The number of promoted electrons in 1,4-dioxin from density matrices under an energy cap

1,4-Dioxin, C₄H₄O₂, is the planar ring O–CH–CH–O–CH–CH, numbered 1 to 6 in that order. The ring atoms lie on a circle in the yz plane, with z pointing from its centre to O1 and numbers increasing from +z towards +y, and outside bonds are radial. Its bonds, and their symmetric copies, are O1–C2 = 1.37, C2–C3 = 1.34 and C–H = 1.09 Å. Ĥ is the Coulomb Hamiltonian of 8 π electrons (36 more are frozen) in 6 orbitals: π₁² π₂² π₃² π₄² of Hartree–Fock (RHF) in cc-pVDZ, and the 2 virtual π combinations closest to the STO-3G space. Its rounded integrals define a finite-basis problem, not the continuum one. Energies are in mEh, with totals counted from E(RHF) = −303.454 Eh. The Fock levels are π₁ −643 (30% each on O1 and O4), π₂ −576 (43% each on O1 and O4), π₃ −397, π₄ −287 (20% each on O1 and O4), π₅ 248 and π₆ 340. Percentages are uncertified weights of orbitals on atoms and, below, of vectors in excitations i → a of the RHF determinant (only the largest are listed).

ψ is the lowest of 33 ¹Ag states (in D₂h), and A is the number of promoted electrons, the total occupation of the orbitals that RHF leaves empty. Operators are projected on these states. Enclose ⟨A⟩ in ψ by semidefinite programs over the 117 elements of the one- and two-electron density matrices, given the electron number N, the spin S and an upper bound U on the energy. Bounds are rounded outwards. Widths are taken from the printed bounds; other table entries, intermediate steps and diagnostics use unrounded values.

The one-electron matrix of A has the rounded eigenvalues 0 (×4), 1 (×2). Filling the unrounded ones from either end with 4 pairs gives A₋ = 0 ≤ A ≤ A₊ = 4. Every state has ⟨O†O⟩ ≥ 0 for O ~ aa (D), a†a† (Q) and a†a (G), and ⟨O†O + OO†⟩ ≥ 0 for aaa (T1) and a†aa (T2). For O ~ a†a that keep its spin and spatial symmetry, the eigenstate ψ also obeys 2 Brillouin equations ⟨[Ĥ, O]⟩ = 0 (B) and, being the lowest, stability, ⟨[O†, [Ĥ, O]]⟩ ≥ 0 (St). So ⟨A⟩ lies between the extremes of A over all density matrices that pass these tests and have ⟨Ĥ⟩ ≤ U; no gap is needed. With U = −54.33, from full CI, verified dual solutions give these intervals, whose widths are in units of 0.141, the distance from RHF's 0 to the uncertified true 0.141:
conditions | largest block | seconds | energy ≥ | ⟨A⟩ | width
D and occupations ≤ 2 | 8 | 0.15 | −2929 | [A₋, A₊] | 28
DQ | 8 | 0.21 | −89 | [0.03, 1.09] | 7.5
DQG | 10 | 0.38 | −54.99 | [0.113, 0.177] | 0.45
DQG + B | 10 | 0.38 | −54.99 | [0.113, 0.177] | 0.45
DQG + T1 + T2 | 56 | 2.8 | −54.351 | [0.136, 0.147] | 0.078
DQG + T1 + T2 + B | 56 | 2.9 | −54.351 | [0.136, 0.147] | 0.078

B removes under 3% of the DQG width. It cannot raise the energy bound, since the relaxed set is closed under orbital rotations. T1 and T2 take the distance from that bound to U from 0.66 to 0.021, for which a square-root law predicts a width of 0.064×√(0.021/0.66) ≈ 0.011; it is 0.011. Keeping occupations between 0 and 2, DQG + B gives [0.109, 0.184] without D, [0.06, 0.33] without Q and [0.03, 1.09] without G.

On states of this N and S, with the squares O†O sorted by O's spin, the DQG certificates read, with rounded multipliers, A − 0.113 ⪰ 0.0212(U − Ĥ) + squares, whose mean in ψ includes 58% from singlet G, 12% from singlet Q and 12% from singlet D; and 0.177 − A ⪰ 0.0265(U − Ĥ) + squares, whose mean in ψ includes 58% from singlet G, 19% from singlet Q and 12% from singlet D. DQG's extreme one-electron density matrices (uncertified) differ most in:
element | of A | at the minimum | in ψ | at the maximum
π₅ | 1 | 0.062 | 0.077 | 0.098
π₄ | 0 | 1.951 | 1.938 | 1.922
π₃ | 0 | 1.945 | 1.932 | 1.916
π₆ | 1 | 0.052 | 0.064 | 0.079
The minimum has |⟨[Ĥ, O]⟩| = 0.66 for the rotation of π₂ into π₆, and a violated doublet T2 condition, led by a†(π₅) a(π₆) a(π₃). The maximum has |⟨[Ĥ, O]⟩| = 0.65 for the rotation of π₂ into π₆, and a violated doublet T2 condition, led by a†(π₅) a(π₆) a(π₃).

Looser caps give these intervals, beside the extremes over genuine states under the same cap:
cap U | all ¹Ag states (uncertified) | DQG | DQG + B | DQG + B + St
none | – | [A₋, A₊] | [A₋, A₊] | [A₋, A₊]
0 (RHF) | [0.00, 0.56] | [A₋, 0.58] | [A₋, 0.58] | [A₋, 0.58]
−52.5 (CISD) | [0.09, 0.20] | [0.08, 0.22] | [0.08, 0.22] | [0.08, 0.22]
−54.33 (full CI) | [0.1380, 0.1444] | [0.113, 0.177] | [0.113, 0.177] | [0.113, 0.177]

Every other configuration has A ≥ 1, so the RHF determinant has a weight of at least 0.853 in ψ.